12 repelling beads joined by 11 springs into a tree

Classical beads a to l move in three dimensions. Each of the springs ab, bc, cd, ck, de, dh, di, dj, ef, eg, kl has the energy r²/2, and each of the 66 pairs of beads adds 1/r, r being their distance. Springs can cross. Enclose the lowest energy E₀.

Bounds are rounded outwards (lower ones down, upper ones up), the best c down, and energies in other dimensions up. Unless stated otherwise, gaps come from the printed bounds.

For any w > 0, 1/r ≥ m(w) − wr²/2 with m = (3/2)w^(1/3), and equality at w = 1/r³. Giving each pair a weight w leaves Σ m(w) plus a quadratic form in the positions, with the matrix Ω = L − L(w), where L is the springs' graph Laplacian and L(w) that of the weights. So Ω ⪰ 0 proves E₀ ≥ Σ m(w).

Equal weights. The degrees are 1, 2, 3, 5, 3, 1, 1, 1, 1, 1, 2, 1, and det(λ − L) = λ(λ − 1)³(λ − 4)(λ² − 3λ + 1)(λ⁵ − 12λ⁴ + 45λ³ − 61λ² + 26λ − 3). Its lowest nonzero root, 0.18586, must cover the eigenvalue 12w of L(w), so w = 0.01548 (rounded down) and E₀ ≥ 24.67.

Paths. There are 11, 18, 20, 13, 4 pairs at graph distances D = 1, 2, 3, 4, 5. Try w = c/D³. By Cauchy–Schwarz a pair's r² is at most D times the sum of r² along a shortest path, so it loads each spring there by c/D², shared equally among such paths. The loads, divided by c, are
cd: 1 + 6/4 + 12/9 + 12/16 + 4/25 = 4.7433
de: 1 + 6/4 + 10/9 + 6/16 + 4/25 = 4.1461
bc ck: 1 + 3/4 + 7/9 + 7/16 + 2/25 = 3.0453
dh di dj: 1 + 4/4 + 4/9 + 2/16 = 2.5694
ef eg: 1 + 2/4 + 4/9 + 2/16 + 2/25 = 2.1494
ab kl: 1 + 1/4 + 2/9 + 5/16 + 2/25 = 1.8647
Loads up to 1 keep Ω ⪰ 0, so c ≈ 0.2108. The unrounded c gives m ≈ 0.8928, 0.4464, 0.2976, 0.2232, 0.1786 and E₀ ≥ 27.42. Testing Ω directly allows c = 0.3248, for 31.67.

Free weights. E is convex in the Gram matrix of the beads, so its minimum in 11 dimensions is easy to find, and its unrounded distances give the best w, here rounded down.
pairs | D | r | w | m | r in 3D
ab kl | 1 | 1.200 | 0.579 | 1.2502 | 1.20
bc ck | 1 | 1.500 | 0.296 | 0.9997 | 1.50
cd | 1 | 2.010 | 0.123 | 0.7460 | 2.05
de | 1 | 1.877 | 0.151 | 0.7988 | 1.93
dh di dj | 1 | 1.334 | 0.42 | 1.1233 | 1.29–1.31
ef eg | 1 | 1.278 | 0.479 | 1.1736 | 1.28
ac cl | 2 | 2.699 | 0.0508 | 0.5555 | 2.70
bd dk | 2 | 3.215 | 0.03 | 0.4661 | 3.26–3.27
bk | 2 | 2.222 | 0.0911 | 0.6749 | 2.20
ce | 2 | 3.616 | 0.0211 | 0.4145 | 3.95
ch ci cj | 2 | 2.634 | 0.0547 | 0.5694 | 2.43–2.61
df dg | 2 | 2.941 | 0.0392 | 0.5095 | 3.00
eh ei ej | 2 | 2.435 | 0.0693 | 0.6161 | 2.24–2.38
fg | 2 | 1.749 | 0.186 | 0.8562 | 1.72
hi hj ij | 2 | 2.057 | 0.114 | 0.7273 | 2.09–2.46
ad dl | 3 | 4.327 | 0.0123 | 0.3463 | 4.38
ak bl | 3 | 3.195 | 0.0306 | 0.4692 | 3.16–3.17
be ek | 3 | 4.711 | 0.00956 | 0.3184 | 5.00–5.18
bh bi bj hk ik jk | 3 | 3.712 | 0.0195 | 0.4037 | 3.30–4.06
cf cg | 3 | 4.584 | 0.0103 | 0.3264 | 4.90–5.05
fh fi fj gh gi gj | 3 | 3.367 | 0.0262 | 0.4455 | 2.97–3.65
ae el | 4 | 5.738 | 0.00529 | 0.2614 | 6.00–6.27
ah ai aj hl il jl | 4 | 4.755 | 0.0093 | 0.3154 | 4.19–5.25
al | 4 | 3.946 | 0.0162 | 0.3795 | 3.90
bf bg fk gk | 4 | 5.617 | 0.00564 | 0.2670 | 5.71–6.25
af ag fl gl | 5 | 6.594 | 0.00348 | 0.2273 | 6.57–7.38
Ω has the diagonal 0.271, 0.894, 1.978, 3.303, 1.632, 0.189, 0.189, 0.118, 0.118, 0.118, 0.894, 0.271, and exact elimination finds only the positive pivots 0.271, 0.240, 0.339, 1.63, 1.31, 0.002, 0.0006, 0.003, 0.002, 0.002, 0.005. So E₀ ≥ 35.29. Weights of 14 digits (0.02 s) give 35.31, and with the best of 150 descents in 3D,
35.31 ≤ E₀ ≤ 35.44.

Relative to the upper bound, the gap is 30% with equal weights, 23% with paths, 11% with the best c and 0.37% with free weights. The relaxed optimum spans 6 dimensions (numerically), with Σx² = 58.2, 10.3, 5.79, 2.11, 2.11, 1.53 along its principal axes. The trial has Σx² = 67.9, 13.8, 3.02. Of the gap, from unrounded values, 0.2% is the quadratic form Ω, and the tangents lose 99.8%, led by the rows of hi (20.9%), fh (14.3%) and bh (12.9%). The best energies found in 1D (53.51) and in 2D (35.89) obey the same bound.